A bound from hypervirial identities for an octic potential in four dimensions

(a) A particle in four dimensions has H = −∇² + V with V = 4r⁸ − 2r⁶ + r²/4 (ħ²/2m = 1). E₀ is its lowest energy. Bound E₀ from below using only the relations between the moments of an eigenstate.
(b) E₀ is its lowest energy with angular momentum ℓ = 1. The rest is as in (a).
(c) E₀ is its lowest energy with angular momentum ℓ = 3. The rest is as in (a).

Bounds are rounded outwards (lower ones down, upper ones up). Gaps and percentages come from the rounded numbers as printed.

(a) The ground state has no node, so work among radial states. Here ∇²ψ = ψ″ + 3ψ′/r, with weight r³.

In an eigenstate the commutator of H with rⁿ⁺¹ d/dr averages to zero. Eliminating ψ′² by the equation of motion leaves E⟨rⁿ⟩ = ⟨rⁿV + rⁿ⁺¹V′/(2n + 2)⟩ − (n(n − 2)(n + 2)/(4(n + 1)))⟨rⁿ⁻²⟩. A combination of these reads E⟨w⟩ = ⟨wU⟩, and if its weight w(r) is positive then E ≥ inf U.

Here
  n = 2: E⟨r²⟩ = ⟨28r¹⁰/3 − 4r⁸ + r⁴/3⟩
  n = 4: E⟨r⁴⟩ = ⟨36r¹²/5 − 16r¹⁰/5 + 3r⁶/10 − 12r²/5⟩
  n = 6: E⟨r⁶⟩ = ⟨44r¹⁴/7 − 20r¹²/7 + 2r⁸/7 − 48r⁴/7⟩
The weight w = r⁶ − 5r⁴/2 + 7r²/4 = r²(r² − 5/4)² + 3r²/16 gives wU = 44r¹⁴/7 − 146r¹²/7 + 73r¹⁰/3 − 47r⁸/7 − 3r⁶/4 − 527r⁴/84 + 6r², and
  (4r⁴ − 10r² + 7)(U − 24/7) = 176r¹²/7 − 584r¹⁰/7 + 292r⁸/3 − 188r⁶/7 − 117r⁴/7 + 193r²/21 = r²(r² − 1)²[(r² − 1)²(176r²/7 + 8/7) + 16(r² − 2/3)² + r²/7 + 59/63] + 89r⁸/21 + 3r⁶/7 ≥ 0
so E₀ ≥ 24/7 > 3.42.

Upper bound. The mean energy of any trial state is at least E₀. The state ψ = e^(−ar²/2) has ⟨rⁿ⁺²⟩/⟨rⁿ⟩ = (n + 4)/(2a), and kinetic energy 2a. So ⟨H⟩ = 2a + 480/a⁴ − 48/a³ + 1/(2a), which has a minimum near a = 3.71, and a = 4 gives E₀ ≤ 8 + 15/8 − 3/4 + 1/8 = 37/4 = 9.25.

A more flexible state does better. Take ψ = (1 + 5r²/2)φ with φ = e^(−5r²/2), so that ψ′/φ = −25r³/2. Averaging over the normalized φ², ⟨rⁿ⁺²⟩/⟨rⁿ⟩ = (n + 4)/10, so ⟨r²⟩ = 2/5, ⟨r⁴⟩ = 6/25, ⟨r⁶⟩ = 24/125, ⟨r⁸⟩ = 24/125, ⟨r¹⁰⟩ = 144/625 and ⟨r¹²⟩ = 1008/3125. Then
  norm = ⟨25r⁴/4 + 5r² + 1⟩ = 3/2 + 2 + 1 = 9/2
  kinetic = ⟨625r⁶/4⟩ = 30
  potential = ⟨25r¹² + 15r¹⁰/2 − 6r⁸ − 7r⁶/16 + 5r⁴/4 + r²/4⟩ = 1008/125 + 216/125 − 144/125 − 21/250 + 3/10 + 1/10 = 2239/250
and E₀ ≤ (30 + 2239/250)/(9/2) = 9739/1125 < 8.66.

So 3.42 ≤ E₀ ≤ 8.66, a gap of 62% of the zero-point energy. Numerically (uncertified) E₀ ≈ 8.413. On the same scale the lower bound misses it by 59%, and the upper bounds 9.25 and 8.66 by 9.9% and 2.9%.

(b) Writing ψ = rYf(r), with Y a spherical harmonic, makes f a radial function in 6 dimensions, with ∇²f = f″ + 5f′/r and weight r⁵.

Eliminating f′² by the equation of motion leaves E⟨rⁿ⟩ = ⟨rⁿV + rⁿ⁺¹V′/(2n + 2)⟩ − (n(n − 4)(n + 4)/(4(n + 1)))⟨rⁿ⁻²⟩.

Here
  n = 2: E⟨r²⟩ = ⟨28r¹⁰/3 − 4r⁸ + r⁴/3 + 2⟩
The weight w = r² gives wU = 28r¹⁰/3 − 4r⁸ + r⁴/3 + 2, and
  r²(U − 3) = 28r¹⁰/3 − 4r⁸ + r⁴/3 − 3r² + 2 = r²(r² − 1/2)²(28r⁴/3 + 16r²/3 + 3) + 2(r² − 1)² + r²/4 ≥ 0
so E₀ ≥ 3.

Add
  n = 4: E⟨r⁴⟩ = ⟨36r¹²/5 − 16r¹⁰/5 + 3r⁶/10⟩
  n = 6: E⟨r⁶⟩ = ⟨44r¹⁴/7 − 20r¹²/7 + 2r⁸/7 − 30r⁴/7⟩
The weight w = r⁶ − 8r⁴/3 + 2r² = r²(r² − 4/3)² + 2r²/9 gives wU = 44r¹⁴/7 − 772r¹²/35 + 136r¹⁰/5 − 54r⁸/7 − 4r⁶/5 − 76r⁴/21 + 4, and
  r²(3r⁴ − 8r² + 6)(U − 5) = 132r¹⁴/7 − 2316r¹²/35 + 408r¹⁰/5 − 162r⁸/7 − 87r⁶/5 + 204r⁴/7 − 30r² + 12 = (75/4)(r² − 4/5)² + r⁴(r² − 1)²[(r² − 1)²(132r²/7 + 324/35) + 213r²/70 + 159/140] + 171r¹⁰/70 + 237r⁸/140 ≥ 0
so E₀ ≥ 5.

Upper bound. The state f = e^(−ar²/2) has ⟨rⁿ⁺²⟩/⟨rⁿ⟩ = (n + 6)/(2a), and kinetic energy 3a. So ⟨H⟩ = 3a + 1440/a⁴ − 120/a³ + 3/(4a), which has a minimum near a = 4.27, and a = 4 gives E₀ ≤ 12 + 45/8 − 15/8 + 3/16 = 255/16 < 15.94.

A more flexible state does better. Take f = (1 + 6r²)φ with φ = e^(−3r²), so that f′/φ = 6r − 36r³. Averaging over the normalized φ², ⟨rⁿ⁺²⟩/⟨rⁿ⟩ = (n + 6)/12, so ⟨r²⟩ = 1/2, ⟨r⁴⟩ = 1/3, ⟨r⁶⟩ = 5/18, ⟨r⁸⟩ = 5/18, ⟨r¹⁰⟩ = 35/108 and ⟨r¹²⟩ = 35/81. Then
  norm = ⟨36r⁴ + 12r² + 1⟩ = 12 + 6 + 1 = 19
  kinetic = ⟨1296r⁶ − 432r⁴ + 36r²⟩ = 360 − 144 + 18 = 234
  potential = ⟨144r¹² − 24r¹⁰ − 20r⁸ + 7r⁶ + 3r⁴ + r²/4⟩ = 560/9 − 70/9 − 50/9 + 35/18 + 1 + 1/8 = 1247/24
and E₀ ≤ (234 + 1247/24)/19 = 6863/456 < 15.06.

So 5.00 ≤ E₀ ≤ 15.06, a gap of 68% of the height above the bottom of the well. Numerically (uncertified) E₀ ≈ 14.765. On the same scale the lower bounds 3.00 and 5.00 miss it by 80% and 66%, and the upper bounds 15.94 and 15.06 by 8.0% and 2.0%.

(c) Writing ψ = r³Yf(r), with Y a spherical harmonic, makes f a radial function in 10 dimensions, with ∇²f = f″ + 9f′/r and weight r⁹.

Eliminating f′² by the equation of motion leaves E⟨rⁿ⟩ = ⟨rⁿV + rⁿ⁺¹V′/(2n + 2)⟩ − (n(n − 8)(n + 8)/(4(n + 1)))⟨rⁿ⁻²⟩.

Here
  n = 2: E⟨r²⟩ = ⟨28r¹⁰/3 − 4r⁸ + r⁴/3 + 10⟩
The weight w = r² gives wU = 28r¹⁰/3 − 4r⁸ + r⁴/3 + 10, and
  r²(U − 173/12) = 28r¹⁰/3 − 4r⁸ + r⁴/3 − 173r²/12 + 10 = (r² − 5/6)²(28r⁶/3 + 104r⁴/9 + 115r²/9 + 2017/180) + (3887/1620)(r² − 25/26)² ≥ 0
so E₀ ≥ 173/12 > 14.4.

Upper bound. The state f = e^(−ar²/2) has ⟨rⁿ⁺²⟩/⟨rⁿ⟩ = (n + 10)/(2a), and kinetic energy 5a. So ⟨H⟩ = 5a + 6720/a⁴ − 420/a³ + 5/(4a), which has a minimum near a = 5.27, and a = 5 gives E₀ ≤ 25 + 1344/125 − 84/25 + 1/4 = 16321/500 < 32.7.

So 14.4 ≤ E₀ ≤ 32.7, a gap of 59% of the height above the bottom of the well. Numerically (uncertified) E₀ ≈ 30.96. On the same scale the lower bound misses it by 53%, and the upper by 5.6%.